Bosons with frustrated hopping on the triangular superlattice at filling 2/3

Each site of the infinite triangular superlattice (a triangular lattice with A on one of its three sublattices and B on the others) holds any number of bosons, n = b†b. An A site (1/3 of all) has 6 AB bonds, and a B site has 3 AB bonds and 3 BB bonds.
H = Σ_AB K_ij + Σ_BB K_ij + Σ u_i, with K_ij = b_i†b_j + h.c. and u = 15n(n − 1), to which B sites add 20n.
Bound e, the lowest energy per site at mean density ⟨n⟩ = 2/3.

Bounds and percentage ranges are rounded outwards (lower ends down, upper ends up), and the tail's coefficients down. Gaps and other percentages come from the printed numbers.

Anderson's bound writes H as a sum of overlapping cluster Hamiltonians h, each at least its lowest level. A chemical potential handles the density: replacing u by v = u − 15.83n shifts e by −1583/150. Each h conserves N = Σ n, so small N can be diagonalized (levels at or near the minimum are rounded down, to certified floors). For the tail of large N, h is bounded by a sum of one-site floors, since ±K_ij ≤ n_i + n_j.
An AB bond, from A to B, has h = K₁₂ + (1/6)v₁ + (1/6)v₂. On |0, 2⟩, |1, 1⟩, |2, 0⟩ it is [6.39, √2, 0; √2, −583/300, √2; 0, √2, −83/300]. For N = 0…2 the lowest levels are 0, −2.9154, −2.9161. For whole n the floor is 2.5n² − 6.1384n ≥ 2n − 6.2768 on A and 2.5n² − 2.805n ≥ 2n − 2.305 on B, so h ≥ 2N − 8.5818, which is at least −2.5818 from N = 3 on.
A BB bond has h = K₁₂ + (1/6)(v₁ + v₂). On |0, 2⟩, |1, 1⟩, |2, 0⟩ it is [6.39, √2, 0; √2, 1.39, √2; 0, √2, 6.39]. For N = 0…2 the lowest levels are 0, −0.3051, 0.688. For whole n the floor is 2.5n² − 2.805n ≥ 5n − 5.61 on each end, so h ≥ 5N − 11.22, which is at least 3.78 from N = 3 on.
So e ≥ 1583/150 + 2 × (−2.9161) − 0.3051 ≥ 4.416.

Trial states bound e from above. The best Gutzwiller product of one-site states that was found has n = 1 on A, and probabilities P(0), P(1), … ≈ 0.503, 0.495, 0.002, <0.001, … with |⟨b⟩| = 0.55 on B; its phases are optimized over a 3-site cell. From its unrounded amplitudes, on-site energy 6.72 and hopping −0.605 give e ≤ 6.115. Products of clusters of 2 sites, holding 1/6 of the AB bonds and 1/6 of the BB bonds, give 6.085. Those of 3 sites, holding 1/3 of the AB bonds and 1/3 of the BB bonds, give 6.063. Those of 4 sites, holding 5/12 of the AB bonds and 5/12 of the BB bonds, give 6.050.

In the table, a cluster's bonds first have equal weights within a class, each with its share of its ends. Then each u, n and bond gets its own weight. The chemical potential is optimized for every entry. Sectors up to the listed N are certified one by one. Gaps from the reweighted bounds to 6.050 are relative to T = 0.697, the size of the hopping energy in the cluster product.
clusters | sites | N ≤ | states in the largest sector | e ≥ (equal) | e ≥ (reweighted) | gap | seconds
bonds | 2, 2 | 24 | 25 | 4.417 | 4.502 | 222% | 0.5
pairs of adjacent bonds of one class | 3, 3, 3 | 5 | 21 | 4.588 | 4.685 | 196% | 0.4
triangles | 3 | 5 | 21 | 5.554 | 5.554 | 71% | 0.05
two triangles on one bond | 4, 4 | 7 | 120 | 5.653 | 5.743 | 44% | 1

Once averaged over the lattice's symmetries, a state has the same ⟨n⟩, ⟨u⟩ and ⟨K⟩ throughout each class, and reweighting exploits that. The optimum of the equally weighted two triangles on one bond has these uncertified averages (leaving out a cluster whose bonds' best weights are nearly 0, where any missing share lies):
part | averages | its best share of the class's u or K
α: 1 A site of degree 3 | ⟨n⟩ = 1.03, ⟨u⟩ = 1.06 | 0.99
β: 1 B site of degree 3 | ⟨n⟩ = 0.48, ⟨u⟩ = 9.61 | 0.51
γ: 2 B sites of degree 2 | ⟨n⟩ = 0.57, ⟨u⟩ = 11.54 | 0.49
1 AB bond α–β | ⟨K⟩ = 0.24 | 0.48
2 AB bonds α–γ | ⟨K⟩ = −0.52 | 0.52
2 BB bonds β–γ | ⟨K⟩ = −0.81 | 1.00
After reweighting, ⟨u⟩ = 0.39 on A sites, ⟨u⟩ = 10.07 on B sites, ⟨K⟩ = −0.18 on AB bonds and ⟨K⟩ = −0.74 on BB bonds. Leaving the weights of n, of u or of the bonds unoptimized gives 5.719, 5.719 or 5.670. With all weights free, also making equivalent sites agree on every P(n) up to n = 4 adds nothing visible. Thus 5.743 ≤ e ≤ 6.050, and the Gutzwiller bound is too high by 9.3% to 54% of T.

With the hopping scaled by s, using reweighted two triangles on one bond:
s | e ≥ | Gutzwiller e ≤ | its largest |⟨b⟩|
1/4 | 6.474 | 6.539 | 0.51
1/2 | 6.253 | 6.404 | 0.53
3/4 | 6.008 | 6.263 | 0.54
5/4 | 5.459 | 5.961 | 0.56
3/2 | 5.159 | 5.792 | 0.57
2 | 4.513 | 5.315 | 0.66
As e is concave in s, the true hopping energy at s = 1 is at least (4.513 − 6.05)/1 = −1.537 and at most (6.05 − 6.474)/0.75 < −0.565.